Five protons in the 0g9/2 shell with a 1/r repulsion: bounds on the lowest I = 7/2 level

Five protons occupy one j = 9/2 orbit, a finite basis of 10 states. In MeV,
H = 2 n₀ + 1.73 n₂ + 1.56 n₄ + 1.48 n₆ + 1.5 n₈,
where n_J counts the pairs of angular momentum J = 0, 2, …, 8. The pair energies are the matrix elements of 1/r between oscillator orbitals, scaled and rounded. Bound E, the lowest of the two levels with total spin I = 7/2.

Bounds are rounded outwards (lower ones down, upper ones up), and the certificate's collected terms down. Gaps and percentages come from the printed numbers.

⟨H⟩ depends only on the mean n_J ≥ 0, so minimizing it under any conditions that every state obeys bounds E from below. There are 5·4/2 = 10 pairs, so E ≥ 10·1.48 = 14.8. Written as a sum over pairs, I² fixes X = 6 n₂ + 20 n₄ + 42 n₆ + 72 n₈ at I(I + 1) + 5·3·j(j + 1) = 63/4 + 1485/4 = 387. These sum rules give 14.920, at n₄ = 3/2 and n₆ = 17/2.

The square of the rank-k multipole operator (k = 2, …, 9) can't be negative. Recoupled into pairs, it is G_k = 5 + 2 Σ R_k(J) n_J ≥ 0, with R_k(J) = −10{9/2 9/2 J; 9/2 9/2 k} (a 6j symbol). With v particles unpaired (the seniority), the quasi-spin Casimir gives n₀ = (5 − v)(7 − v)/20. The levels divide into 1 with v = 3 and 1 with v = 5, so n₀ ≤ 2/5.

Of these 9 inequalities the minimum violates three. Each step imposes the violated one that raises the bound most. Bounds come from the unrounded minima.
1. G₂ = 5 + (66 n₀ + 43 n₂ + n₄ − 32 n₆ − 12 n₈)/33 is −3.20 there. Imposing G₂ ≥ 0 gives E ≥ 15.129, at n₄ ≈ 3.71, n₆ ≈ 4.66 and n₈ ≈ 1.62. In its place, G₇ (which was −0.67) would give 14.974 and G₆ (which was −1.1) would give 14.968.
Now all 9 hold. For a certificate, subtract the conditions with rounded multipliers, collect terms, and give all 10 pairs the lowest coefficient:
H ≥ H − 0.0655 G₂ + 0.000657 (X − 387)
≥ −0.58176 + 1.86900 n₀ + 1.64859 n₂ + 1.57115 n₄ + 1.57110 n₆ + 1.57112 n₈
≥ −0.58176 + 10·1.57110 ≥ 15.129.
Leaving out one group at a time, the linear program falls to 14.974 without the even-rank G_k, and can spare seniority or the odd-rank G_k.

Trial states in this sector bound E from above. The one of seniority 3, with n_J ≈ 0.40, 2.35, 1.66, 2.10, 3.50, gives E ≤ 15.798. One of greatest G₂, with n_J ≈ 0.40, 2.35, 1.66, 2.10, 3.50, gives E ≤ 15.798. The best I = 7/2 vector in 16 determinants (20 ms), with n_J ≈ 0, 0.89, 3.09, 3.77, 2.24, gives E ≤ 15.316. The best vector's excess of 0.187 MeV over 15.129 comes from the certificate's terms (multiplier times value in the unrounded state), led by 0.0655·1.79 for G₂ (63%) and 0.07749·0.894 for n₂ (37%).

For O of the form a†a†a† (T1) or a†a†a (T2), the three-body terms of O†O + OO† ≥ 0 cancel, which leaves 22 matrix conditions on the n_J, of size ≤ 5. Step 1 violates eleven, above all T1 at rank 7/2. That one implies −49 n₀ + 266 n₂ − 3 n₄ − 49 n₆ + 9 n₈ ≥ 0, where step 1 has −225, and this cut alone gives 15.225. With all 22, a minimum (uncertified) has n_J ≈ 0.01, 0.76, 2.98, 4.23, 2.02.
conditions | E ≥ | gap | time
sum rules | 14.920 | 76% | <1 ms
linear program | 15.129 | 36% | <1 ms
+ T1 | 15.272 | 8.5% | 20 ms
+ T2 | 15.274 | 8.1% | 40 ms
Gaps to the upper bound are shares of the 0.52 MeV spread of the pair energies. So 15.274 ≤ E ≤ 15.316 MeV, with the lower bound from the T2 row, whose own certificate isn't printed.

Adding ⟨H⟩ ≤ 15.32 and extremizing each n_J encloses its mean in the true lowest state.
J | linear program | + T1, T2
0 | 0.00 to 0.40 | 0.00 to 0.17
2 | 0.00 to 1.45 | 0.59 to 1.05
4 | 1.02 to 5.20 | 2.06 to 3.70
6 | 1.91 to 6.63 | 3.22 to 5.07
8 | 1.15 to 2.85 | 1.77 to 2.42